A wire network of five cells at flux 3/8 per square

1 · ·
2 3 4
5 · ·

Equal digits mark the unit squares of one cell, and thin wires follow the cells' outlines. With f = 3/8 flux quanta per square, bound the lowest eigenvalue λ of (−i d/ds − a)², where a is the vector potential along a wire and junctions are Kirchhoff. In a superconductor, λ sets the Little–Parks shift of Tc.

Bounds are rounded outwards (lower ones down, upper ones up). Percentages come from the printed bounds.

From the picture's lower left corner, the junctions are at A(0, 2), B(1, 2), C(2, 2), D(0, 1), E(1, 1), F(2, 1). A ring of length P whose flux is δ from an integer costs at least (2πδ/P)². Share out each wire's kinetic energy among rings:

cells enclosed | wires | P | flux | level | share | share×level ≥
1 | AB AB′ | 4 | 3/8 | 9π²/256 | 2/5 | 0.138
2 | AB AD BE DE | 4 | 3/8 | 9π²/256 | 2/5 | 0.138
3 | BC BE CF EF | 4 | 3/8 | 9π²/256 | 2/5 | 0.138
4 | CF CF′ | 4 | 3/8 | 9π²/256 | 2/5 | 0.138
5 | DE DE′ | 4 | 3/8 | 9π²/256 | 2/5 | 0.138
1, 2, 3, 4 | AB′ AD BC CF′ DE EF | 10 | 3/2 | π²/100 | 1/5 | 0.019
1, 2, 3, 5 | AB′ AD BC CF DE′ EF | 10 | 3/2 | π²/100 | 1/5 | 0.019
2, 3, 4, 5 | AB AD BC CF′ DE′ EF | 10 | 3/2 | π²/100 | 1/5 | 0.019

No wire's shares may exceed 1 in all, and each wire collects share×level from every ring through it. The phase θ is for later.

wire | cells beside it | ℓ | θ = 2πf∫x dy | share used | cost per probability
AB | 1, 2 | 1 | 0 | 1 | 0.138 + 0.138 + 0.019 = 0.295
AB′ | 1 | 3 | −3π/4 | 4/5 | 0.138 + 0.019 + 0.019 = 0.176
AD | 2 | 1 | 0 | 1 | 0.138 + 0.019 + 0.019 + 0.019 = 0.195
BC | 3 | 1 | 0 | 1 | 0.138 + 0.019 + 0.019 + 0.019 = 0.195
BE | 2, 3 | 1 | −3π/4 | 4/5 | 0.138 + 0.138 = 0.276
CF | 3, 4 | 1 | −3π/2 | 1 | 0.138 + 0.138 + 0.019 = 0.295
CF′ | 4 | 3 | −9π/4 | 4/5 | 0.138 + 0.019 + 0.019 = 0.176
DE | 2, 5 | 1 | 0 | 1 | 0.138 + 0.138 + 0.019 = 0.295
DE′ | 5 | 3 | 3π/4 | 4/5 | 0.138 + 0.019 + 0.019 = 0.176
EF | 3 | 1 | 0 | 1 | 0.138 + 0.019 + 0.019 + 0.019 = 0.195

The cheapest wire bounds the whole, so λ ≥ 0.176, set by AB′, CF′ and DE′. From above, London's trial state has constant modulus. If its phase winds (0, 1, 0, 0, 0) times around the cells, its loop currents 2πj obey Kirchhoff's equations, with lengths as resistances and winding − flux as the source:

4j₁ − j₂ = −3/8
−j₁ + 4j₂ − j₃ − j₅ = 1 − 3/8
−j₂ + 4j₃ − j₄ = −3/8
−j₃ + 4j₄ = −3/8
−j₂ + 4j₅ = −3/8

Thus j = (−54, 75, −77, −92, −54)/776, and Σj×(right side) = 603/3104. Times 4π², over the total length 16, this gives λ ≤ 0.4794. The windings (0, 1, 0, 1, 0) give the next-lowest value, 0.5557.

Solving on each wire gives an exact count. The levels below k² number Σ⌊kℓ/π⌋ plus the negative pivots of the Hermitian matrix with diagonal Σ cot kℓ and off-diagonals −Σexp(iθ)/sin kℓ.

Here every kℓ is below π, so only the pivots count.

k | pivots, A to F | count
0.6452 | 2.28, 2.99, 1.35, 0.641, 1.30, 0.0019 | 0
0.6453 | 2.27, 2.99, 1.35, 0.639, 1.30, −0.0031 | 1

The count gives 0.41628 ≤ λ ≤ 0.41642. The rings reach 42% of that upper bound, and London's exceeds it by 15%.

The three methods at this and other fields:

flux f | rings' bound, best shares | λ | London's bound | windings
1/20 | 0.00930 | 0.0135 to 0.0136 | 0.0137 | (0, 0, 0, 0, 0)
1/10 | 0.0372 | 0.0542 to 0.0543 | 0.0545 | (0, 0, 0, 0, 0)
1/5 | 0.115 | 0.212 to 0.213 | 0.218 | (0, 0, 0, 0, 0)
3/10 | 0.156 | 0.336 to 0.337 | 0.414 | (0, 1, 0, 0, 0)
3/8 | 0.189 | 0.41628 to 0.41642 | 0.480 | (0, 1, 0, 0, 0)
2/5 | 0.197 | 0.443 to 0.444 | 0.515 | (0, 1, 0, 0, 0)
1/2 | 0.342 | 0.519 to 0.520 | 0.573 | (0, 1, 0, 1, 0)